Quenched free energy of a disordered Blume–Capel chain

An infinite chain has spins σ = 0, ±1. A step adds a spin, with weight x^(1 + σσ′) for its bond, times u if it is ±1 or v if it is 0. Steps are independently of type A with (u, v) = (1, 2), B with (u, v) = (2, 1) or C with (u, v) = (1, 1), with probabilities 1/2, 1/4 and 1/4, and x = 2 throughout. Bound γ = lim ⟨ln Z⟩/N = −βf per step.

Bounds are rounded outwards (lower ones down, upper ones up), and the gaps between them come from the printed numbers.

The state is the last spin, ±1 or 0. From the old state (row) to the new (column), the transfer matrices are A = [5 4; 4 4], B = [10 2; 8 2] and C = [5 2; 4 2].

By Jensen, averaging Z itself bounds γ from above: (1/2)A + (1/4)B + (1/4)C = [25 12; 20 12]/4 has the characteristic polynomial 4λ² − 37λ + 15 and top eigenvalue (37 + √1129)/8 ≈ 8.8251, so γ ≤ 2.1776. Multiplying each type's matrix by some c > 0 only adds ⟨ln c⟩ to γ, but can improve this annealed bound (Morita). Annealing shifts the types' frequencies to 0.482, 0.328 and 0.190, and c = (4, 3, 5) counters that. It gives [95 48; 76 48]/4, with eigenvalue (143 + √16801)/8 ≈ 34.0773, and subtracting (1/2) ln 4 + (1/4) ln 3 + (1/4) ln 5 leaves γ ≤ 2.1585. Such weights on runs of 2 and 3 steps give 2.1583815 and 2.1583815. From below, ln Z is convex in the entries' logarithms, so each entry may be replaced by its geometric mean: [5.9460 2.8284; 4.7568 2.8284] has eigenvalue 8.3727, and γ ≥ 2.1249.

End the product of matrices with the column e = (1, 1), which doesn't change γ. A step M after the k steps W multiplies Z by a weighted mean of the ratios of WMe's components to We's, whatever came earlier. So the mean logarithms of the least and greatest ratio bound γ.
k = 0: Ae = (9, 8): 8 to 9; Be = (12, 10): 10 to 12; Ce = (7, 6): 6 to 7. So (1/2) ln 8 + (1/4) ln 10 + (1/4) ln 6 ≤ γ ≤ (1/2) ln 9 + (1/4) ln 12 + (1/4) ln 7, or 2.063 ≤ γ ≤ 2.207.
k = 1: AAe = (77, 68): 17/2 to 77/9; ABe = (100, 88): 11 to 100/9; ACe = (59, 52): 13/2 to 59/9; BAe = (106, 88): 44/5 to 53/6; BBe = (140, 116): 58/5 to 35/3; BCe = (82, 68): 34/5 to 41/6; CAe = (61, 52): 26/3 to 61/7; CBe = (80, 68): 34/3 to 80/7; CCe = (47, 40): 20/3 to 47/7. So 2.1538 ≤ γ ≤ 2.1606.
k = 2: AAAe = (657, 580): 145/17 to 657/77; AABe = (852, 752): 188/17 to 852/77; AACe = (503, 444): 111/17 to 503/77; ABAe = (882, 776): 97/11 to 441/50; ABBe = (1164, 1024): 128/11 to 291/25; ABCe = (682, 600): 75/11 to 341/50; ACAe = (513, 452): 113/13 to 513/59; ACBe = (672, 592): 148/13 to 672/59; ACCe = (395, 348): 87/13 to 395/59; BAAe = (906, 752): 94/11 to 453/53; BABe = (1176, 976): 122/11 to 588/53; BACe = (694, 576): 72/11 to 347/53; BBAe = (1236, 1024): 256/29 to 309/35; BBBe = (1632, 1352): 338/29 to 408/35; BBCe = (956, 792): 198/29 to 239/35; BCAe = (714, 592): 148/17 to 357/41; BCBe = (936, 776): 194/17 to 468/41; BCCe = (550, 456): 114/17 to 275/41; CAAe = (521, 444): 111/13 to 521/61; CABe = (676, 576): 144/13 to 676/61; CACe = (399, 340): 85/13 to 399/61; CBAe = (706, 600): 150/17 to 353/40; CBBe = (932, 792): 198/17 to 233/20; CBCe = (546, 464): 116/17 to 273/40; CCAe = (409, 348): 87/10 to 409/47; CCBe = (536, 456): 57/5 to 536/47; CCCe = (315, 268): 67/10 to 315/47. So 2.15816 ≤ γ ≤ 2.15849.

Gaps are relative to the plain annealed bound's excess over the last row's midpoint, 0.0192.
k | sequences | γ ≥ | γ ≤ | gap | time
2 | 27 | 2.15816 | 2.15849 | 1.7% | <0.01 s
3 | 81 | 2.158371 | 2.158387 | 0.083% | <0.01 s
4 | 243 | 2.15838097 | 2.15838164 | 0.0035% | <0.01 s
5 | 729 | 2.158381404 | 2.158381436 | 0.00017% | <0.01 s

The periodic chain ABCA = [3210 2728; 2824 2400] grows at 2.1581 per step, below γ. Long pure stretches, with eigenvalues (9 + √65)/2, 6 + 4√2 and (7 + √41)/2, give 2.1614, above γ.